Ising model on the triangular lattice, with J₁, J₂, J₄ and J₅

The infinite triangular lattice consists of the integer points (x, y), with metric R² = x² + xy + y². Each site has a spin σ = ±1, and H = Σ J σᵢσⱼ, counting each pair once, with couplings labelled by symmetry class.

class | R² | example | pairs per site
1 | 1 | (0,0) to (1,0) | 3
2 | 3 | (0,0) to (1,1) | 3
4 | 7 | (0,0) to (2,1) | 6
5 | 9 | (0,0) to (3,0) | 3

Bound the ground-state energy per site, E₀, for (J₁, J₂, J₄, J₅) = (−6, 2, 1, 1), (−6, 2, 1, −1), (4, 1, 1, −1) and (8, 3, 7, −2).

With spatial averages C = ⟨σᵢσⱼ⟩, the energy per site is E = 3J₁C₁ + 3J₂C₂ + 6J₄C₄ + 3J₅C₅. An inequality that holds in every state of a small cluster can be averaged over all the cluster's symmetry images. That makes it a linear constraint on these moments in any configuration, periodic or not. Below, a, b, c, … are the values on a cluster's sites, in order, and brackets give the classes of their pairs. Each step adds a constraint that the last optimum violates, and minimizes E again. The steps were picked from a wider search, with the final certificate known.

For (−6, 2, 1, 1), E = −18C₁ + 6C₂ + 6C₄ + 3C₅. Term by term, E ≥ −33 at the moments (C₁, C₂, C₄, C₅) = (1, −1, −1, −1).
On the triangle a (0,0), b (1,0), c (1,1) [ab, bc in class 1; ac in 2], ⟨(a−b+c)²⟩ = 3 − 4C₁ + 2C₂ ≥ 1, as the sum is odd, so L₁ = 1 − 2C₁ + C₂ ≥ 0. It was −2 at the last optimum; now linear programming gives E ≥ −21 at (1, 1, −1, −1).
On the triangle a (0,0), b (1,0), c (2,1) [ab in 1; bc in 2; ac in 4], (a−b+c)² ≥ 1 gives L₂ = 1 − C₁ − C₂ + C₄ ≥ 0. It was −2; now E ≥ −17 at (1/3, −1/3, −1, −1).
On (3,0), (0,1), (1,3) [all pairs in class 4], (a+b+c)² ≥ 1 gives L₃ = 1 + 3C₄ ≥ 0. It was −2; now E ≥ −43/3 at (5/9, 1/9, −1/3, −1).
On (0,0), (3,0), (0,3) [all pairs in class 5], (a+b+c)² ≥ 1 gives L₄ = 1 + 3C₅ ≥ 0. It was −2; now E ≥ −37/3 at (5/9, 1/9, −1/3, −1/3).
The certificate is E + 37/3 = 8L₁ + 2L₂ + (4/3)L₃ + L₄, in which no term is negative. From above, a search of periodic cells suggests σ = −1 only where y ≡ 0, 1, 2 mod 6 (6-site cell). Per cell 4 of 18, 8 of 18, 24 of 36 and 12 of 18 pairs are antiparallel, which matches the optimum, so E₀ = −37/3.
Relative to the ordering energy (a uniformly random configuration’s energy minus this one’s), 37/3, the gap went 168%, 70%, 38%, 16%, 0, and dropping one constraint reopens it to 119% (L₁), 22% (L₂), 22% (L₃) or 16% (L₄). For general couplings the multipliers are J₂ − J₁ on L₁, −J₁ − 2J₂ on L₂, (J₁ + 2J₂ + 6J₄)/3 on L₃ and J₅ on L₄. Varying J₅ alone, the proof holds for J₅ ≥ 0.

For (−6, 2, 1, −1), E = −18C₁ + 6C₂ + 6C₄ − 3C₅. With L₁ to L₄, E ≥ −43/3 at (5/9, 1/9, −1/3, 1).
On (0,0), (3,0), (0,1) [ac in 1; bc in 4; ab in 5], (b+c−a)² ≥ 1 gives L₅ = 1 − C₁ + C₄ − C₅ ≥ 0. It was −8/9; now E ≥ −35/3 at (5/9, 1/9, −1/3, 1/9).
On a (1,−1), b (0,0), c (2,0), d (3,0), e (0,1), f (2,1) [ab, be, cd, cf, df in 1; ac, ae, ce in 2; bc, ef in a further class 3, with R² = 4; ad, af, bf, de in 4; bd in 5], ⟨(a−b−c+2d+e−f)²⟩ = 9 − 10C₁ − 2C₂ + 8C₄ − 4C₅ ≥ 1, so L₆ = 4 − 5C₁ − C₂ + 4C₄ − 2C₅ ≥ 0. It was −4/9; now E ≥ −57/5 at (7/15, −1/15, −1/3, 1/5).
On a (1,−1), b (0,0), c (3,0), d (0,1), e (2,1), f (0,2), add these lines, whose means follow the arrows:
  −(ab + ce + df) − 2bd → −5C₁
  ad → C₂
  ac + be + cd − ae → 2C₄
  −bc → −C₅
  bf − de → 0, in class 3
Over 2⁶ states the least sum is −3, so L₇ = 3 − 5C₁ + C₂ + 2C₄ − C₅ ≥ 0. It was −4/15; now E ≥ −11 at (1/3, −1/3, −1/3, 1/3).
The certificate is E + 11 = (9/2)L₁ + (1/2)L₃ + (3/2)L₅ + (3/2)L₇. Take σ = −1 only where y ≡ 0, 1 mod 4 (4-site cell). Per cell 4 of 12, 8 of 12, 16 of 24 and 4 of 12 pairs are antiparallel, which matches the optimum, so E₀ = −11.
Relative to the ordering energy, 11, the gap went 30%, 6.1%, 3.6%, 0, and dropping one constraint reopens it to 33% (L₁), 9.1% (L₃), 6.1% (L₅) or 3.6% (L₇). As C₅ = 1/3 − (1/2)L₁ + (1/6)L₃ − (3/2)L₅ + (1/2)L₇, any configuration within ε of E₀ has 1/3 − ε ≤ C₅ ≤ 1/3 + (1/3)ε.

For (4, 1, 1, −1), E = 12C₁ + 3C₂ + 6C₄ − 3C₅. With L₁ to L₇, E ≥ −20 at (−1, −1, −1/3, 1).
On (0,0), (1,0), (0,1) [all pairs in class 1], (a+b+c)² ≥ 1 gives L₈ = 1 + 3C₁ ≥ 0. It was −2; now E ≥ −12 at (−1/3, −1, −1/3, 1).
On (2,0), (0,1), (1,2) [all pairs in class 2], (a+b+c)² ≥ 1 gives L₉ = 1 + 3C₂ ≥ 0. It was −2; now E ≥ −10 at (−1/3, −1/3, −1/3, 1).
On a (1,−1), b (0,0), c (1,0), d (3,0), e (0,1), f (1,1) [ab, ac, bc, be, ce, cf, ef in 1; ae, bf, df in 2; af, cd in 3; ad, de in 4; bd in 5], ⟨(a+2b+c−d+e+f)²⟩ = 9 + 20C₁ + 4C₂ − 4C₄ − 4C₅ ≥ 1, so L₁₀ = 2 + 5C₁ + C₂ − C₄ − C₅ ≥ 0. It was −2/3; now E ≥ −25/3 at (−2/9, −1/3, −1/3, 8/9).
On a (1,0), b (2,0), c (3,0), d (0,1), e (0,2), f (1,3) [ab, ad, bc, de in 1; ae, bd, ef in 2; ac, be in 3; bf, cd, ce, cf, df in 4; af in 5], ⟨(b+c+d+e+2f−a)²⟩ = 9 + 4C₂ + 16C₄ − 4C₅ ≥ 1, so L₁₁ = 2 + C₂ + 4C₄ − C₅ ≥ 0. It was −5/9; now E ≥ −8 at (−1/3, −1/3, −1/3, 1/3).
On a (1,−1), b (0,0), c (2,0), d (3,0), e (0,1), f (1,1), g (0,2) [ab, be, cd, cf, ef, eg, fg in 1; ac, ae, bf, ce, df in 2; af, bc, bg, cg in 3; ad, ag, de, dg in 4; bd in 5], ⟨(a−b+c+2d+e+f+2g)²⟩ = 13 + 12C₁ + 8C₂ + 20C₄ − 4C₅ ≥ 1, so L₁₂ = 3 + 3C₁ + 2C₂ + 5C₄ − C₅ ≥ 0. It was −2/3, but (−1/3, 1/3, −1/3, 1) still reaches −8.
On a (1,−1), b (2,−1), c (0,0), d (1,0), e (2,0), f (0,1), g (1,1), k (2,1), l (0,2), m (1,2), add:
  8(ad + gm) + 2(bd + be + cd + cf + de + df + dg + eg + ek + fg + fl + gk + gl) + ab + ac + km + lm → 46C₁
  2(bc + bg + cg + dk + dl + ef + kl) + ae + af + em + fm → 18C₂
  2(bl + ck) + ak + al + bm + cm → 8C₄
  −14am → −14C₅
  2(bf + bk + ce + cl + el + fk) − 6(ag + dm) → 0, in class 3
Over 2¹⁰ states the least sum is −22, so L₁₃ = 11 + 23C₁ + 9C₂ + 4C₄ − 7C₅ ≥ 0. It was −2; now E ≥ −22/3 at (−1/3, 5/9, −1/3, 1).
The certificate is E + 22/3 = (14/9)L₃ + (13/9)L₈ + (1/3)L₁₃ + (2/3)(1 − C₅). Take σ = −1 only at (0,0), (2,0), (0,1), (1,2), with periods (3,0), (0,3) (9-site 3×3 cell). Per cell 18 of 27, 6 of 27, 36 of 54 and 0 of 27 pairs are antiparallel, which matches the optimum, so E₀ = −22/3.
Relative to the ordering energy, 22/3, the gap went 173%, 64%, 36%, 14%, 9.1%, 9.1%, 0, and dropping one constraint reopens it to 3.6% (L₃), 5.4% (L₈) or 9.1% (L₁₃). The simpler choice of σ = −1 only where y ≡ 0 mod 2 (2-site cell) has moments (−1/3, −1/3, −1/3, −1/3), so the certificate's nonzero terms are L₁₃ = 4/3 and 1 − C₅ = 4/3, and it lies (1/3)·(4/3) + (2/3)·(4/3) = 4/3 above the lower bound.

For (8, 3, 7, −2), E = 24C₁ + 9C₂ + 42C₄ − 6C₅. With L₁ to L₁₃, E ≥ −119/5 at (−1/3, −1/15, −1/3, 1/5).
On a (1,−1), b (2,−1), c (0,0), d (1,0), e (2,0), f (3,0), g (0,1), k (1,1), l (2,1), m (0,2), o (1,2), add:
  ab + ad + bd + be + de + dg + dk + ef + ek + el + fl + gk + gm + kl + km − 3(ac + mo) → 9C₁
  ae + ag + bf + bk + dl + dm + eg + fk + lm → 9C₂
  4(af + am + fm) + 3co + al + bm + fg → 18C₄
  −3(ao + cf) → −6C₅
  ak + bg + bl + df + em + gl − 3(cm + fo) → 0, in class 3
Over 2¹¹ states the least sum is −10, so L₁₄ = 10 + 9C₁ + 9C₂ + 18C₄ − 6C₅ ≥ 0. It was −4/5; now E ≥ −23 at (−1/3, −1/3, −1/3, −1/3).
The certificate is E + 23 = 8L₃ + 5L₈ + L₁₄. Take σ = −1 only where y ≡ 0 mod 2 (2-site cell). Per cell 4 of 6, 4 of 6, 8 of 12 and 4 of 6 pairs are antiparallel, which matches the optimum, so E₀ = −23.
Relative to the ordering energy, 23, the gap went 3.5%, 0, and dropping one constraint reopens it to 32% (L₃), 6.7% (L₈) or 3.5% (L₁₄). For general couplings the multipliers are 2J₄ − 2J₂ on L₃, (2J₂ + 3J₅)/3 on L₄, J₁ − J₂ on L₈ and J₂/3 on L₁₄. Varying J₅ alone, the proof holds for J₅ ≥ −2. Below −2 the structure is beaten by σ = −1 only at (0,0), (2,0), (0,1), (1,2), with periods (3,0), (0,3) (9-site 3×3 cell), with moments (−1/3, 5/9, −1/3, 1).

The searches whose results were kept took 0.4 s, with candidate clusters and inequalities already listed.